Anticommutators of three-fermion operators for the Hubbard model on a graph of eight sites and eight bonds

The number of electrons is free. H is the hopping below for each spin, plus U(n↑ − ½)(n↓ − ½) on each site. Enclose the lowest eigenvalue E₀ for
  (a) the hopping (−3c₁†c₂ − 4c₂†c₃ − 4c₂†c₄ − 3c₃†c₅ − 4c₃†c₆ − 4c₄†c₆ − 3c₄†c₇ − 3c₆†c₈ + h.c.), with U = 8
  (b) the hopping (−3c₁†c₂ − 3c₂†c₃ − 3c₂†c₄ − 3c₃†c₅ − 3c₃†c₆ − 3c₄†c₆ − 3c₄†c₇ − 3c₆†c₈ + h.c.), with U = 32
  (c) the hopping (−4c₁†c₂ − c₂†c₃ − c₂†c₄ − 4c₃†c₅ − c₃†c₆ − c₄†c₆ − 4c₄†c₇ − 4c₆†c₈ + h.c.), with U = 8
  (d) the hopping (−c₁†c₂ − c₂†c₃ − c₂†c₄ − c₃†c₅ − c₃†c₆ − c₄†c₆ − c₄†c₇ − c₆†c₈ + h.c.), with U = 32

Bounds are rounded outwards (lower ones down, upper ones up). Percentages come from the rounded numbers as printed.

(a) For the annihilator χ of one site and spin, let ζ = 2n − 1 for the opposite spin there. Let η be (U/8)ζχ plus each neighbour's annihilator times a share of that bond's hopping. Then η†η + ηη† is the number r², the sum of the squared coefficients. With A = rχ + η and B = rχ − η, A†A + BB† = 2r(r + K), where K is the site's shares of the bonds plus half its interaction. So K ≥ −r. Take
  at c₁, η = ζc₁ − (1/2)c₂, r² = 1 + 1/4 = 5/4
  at c₂, η = ζc₂ − (5/2)c₁ − 2c₃ − 2c₄, r² = 1 + 25/4 + 4 + 4 = 61/4
  at c₃, η = ζc₃ − 2c₂ − (5/2)c₅ − 2c₆, r² = 1 + 4 + 25/4 + 4 = 61/4
  at c₄, η = ζc₄ − 2c₂ − 2c₆ − (5/2)c₇, r² = 1 + 4 + 4 + 25/4 = 61/4
  at c₅, η = ζc₅ − (1/2)c₃, r² = 1 + 1/4 = 5/4
  at c₆, η = ζc₆ − 2c₃ − 2c₄ − (5/2)c₈, r² = 1 + 4 + 4 + 25/4 = 61/4
  at c₇, η = ζc₇ − (1/2)c₄, r² = 1 + 1/4 = 5/4
  at c₈, η = ζc₈ − (1/2)c₆, r² = 1 + 1/4 = 5/4
Each bond's two shares add up to its hopping, so H is the sum of the K over sites and spins, and E₀ ≥ −2(√5/2 + √61/2 + √61/2 + √61/2 + √5/2 + √61/2 + √5/2 + √5/2) = −4√5 − 4√61 ≥ −40.1853.

For an upper bound, use a product of dimers, between which hopping has mean 0. A dimer with hopping t and repulsions U and U′ has the ground-state energy −√(4t² + (U + U′)²/16), and a lone electron has −U/4. Take the dimers 1–2, 3–5, 4–7 and 6–8. Then E₀ ≤ −√(36 + 16) − √(36 + 16) − √(36 + 16) − √(36 + 16) = −8√13 ≤ −28.8444.

Hence −40.1853 ≤ E₀ ≤ −28.8444, a gap of 88% of the trial energy's depth below the level of separate atoms (at −16).

(b) Take
  at c₁, η = 4ζc₁ − (3/2)c₂, r² = 16 + 9/4 = 73/4
  at c₂, η = 4ζc₂ − (3/2)c₁ − (3/2)c₃ − (3/2)c₄, r² = 16 + 9/4 + 9/4 + 9/4 = 91/4
  at c₃, η = 4ζc₃ − (3/2)c₂ − (3/2)c₅ − (3/2)c₆, r² = 16 + 9/4 + 9/4 + 9/4 = 91/4
  at c₄, η = 4ζc₄ − (3/2)c₂ − (3/2)c₆ − (3/2)c₇, r² = 16 + 9/4 + 9/4 + 9/4 = 91/4
  at c₅, η = 4ζc₅ − (3/2)c₃, r² = 16 + 9/4 = 73/4
  at c₆, η = 4ζc₆ − (3/2)c₃ − (3/2)c₄ − (3/2)c₈, r² = 16 + 9/4 + 9/4 + 9/4 = 91/4
  at c₇, η = 4ζc₇ − (3/2)c₄, r² = 16 + 9/4 = 73/4
  at c₈, η = 4ζc₈ − (3/2)c₆, r² = 16 + 9/4 = 73/4
So E₀ ≥ −2(√73/2 + √91/2 + √91/2 + √91/2 + √73/2 + √91/2 + √73/2 + √73/2) = −4√73 − 4√91 ≥ −72.3336.

Take the dimers 1–2, 3–5, 4–7 and 6–8. Then E₀ ≤ −√(36 + 256) − √(36 + 256) − √(36 + 256) − √(36 + 256) = −8√73 ≤ −68.3520.

Hence −72.3336 ≤ E₀ ≤ −68.3520, a gap of 91% of the trial energy's depth below the level of separate atoms (at −64).

(c) Take
  at c₁, η = ζc₁ − 2c₂, r² = 1 + 4 = 5
  at c₂, η = ζc₂ − 2c₁ − (1/2)c₃ − (1/2)c₄, r² = 1 + 4 + 1/4 + 1/4 = 11/2
  at c₃, η = ζc₃ − (1/2)c₂ − 2c₅ − (1/2)c₆, r² = 1 + 1/4 + 4 + 1/4 = 11/2
  at c₄, η = ζc₄ − (1/2)c₂ − (1/2)c₆ − 2c₇, r² = 1 + 1/4 + 1/4 + 4 = 11/2
  at c₅, η = ζc₅ − 2c₃, r² = 1 + 4 = 5
  at c₆, η = ζc₆ − (1/2)c₃ − (1/2)c₄ − 2c₈, r² = 1 + 1/4 + 1/4 + 4 = 11/2
  at c₇, η = ζc₇ − 2c₄, r² = 1 + 4 = 5
  at c₈, η = ζc₈ − 2c₆, r² = 1 + 4 = 5
So E₀ ≥ −2(√5 + √22/2 + √22/2 + √22/2 + √5 + √22/2 + √5 + √5) = −8√5 − 4√22 ≥ −36.6503.

Take the dimers 1–2, 3–5, 4–7 and 6–8. Then E₀ ≤ −√(64 + 16) − √(64 + 16) − √(64 + 16) − √(64 + 16) = −16√5 ≤ −35.7770.

Hence −36.6503 ≤ E₀ ≤ −35.7770, a gap of 4.4% of the trial energy's depth below the level of separate atoms (at −16).

(d) Take
  at c₁, η = 4ζc₁ − (1/2)c₂, r² = 16 + 1/4 = 65/4
  at c₂, η = 4ζc₂ − (1/2)c₁ − (1/2)c₃ − (1/2)c₄, r² = 16 + 1/4 + 1/4 + 1/4 = 67/4
  at c₃, η = 4ζc₃ − (1/2)c₂ − (1/2)c₅ − (1/2)c₆, r² = 16 + 1/4 + 1/4 + 1/4 = 67/4
  at c₄, η = 4ζc₄ − (1/2)c₂ − (1/2)c₆ − (1/2)c₇, r² = 16 + 1/4 + 1/4 + 1/4 = 67/4
  at c₅, η = 4ζc₅ − (1/2)c₃, r² = 16 + 1/4 = 65/4
  at c₆, η = 4ζc₆ − (1/2)c₃ − (1/2)c₄ − (1/2)c₈, r² = 16 + 1/4 + 1/4 + 1/4 = 67/4
  at c₇, η = 4ζc₇ − (1/2)c₄, r² = 16 + 1/4 = 65/4
  at c₈, η = 4ζc₈ − (1/2)c₆, r² = 16 + 1/4 = 65/4
So E₀ ≥ −2(√65/2 + √67/2 + √67/2 + √67/2 + √65/2 + √67/2 + √65/2 + √65/2) = −4√65 − 4√67 ≥ −64.9905.

Take the dimers 1–2, 3–5, 4–7 and 6–8. Then E₀ ≤ −√(4 + 256) − √(4 + 256) − √(4 + 256) − √(4 + 256) = −8√65 ≤ −64.4980.

Hence −64.9905 ≤ E₀ ≤ −64.4980, a gap of 99% of the trial energy's depth below the level of separate atoms (at −64).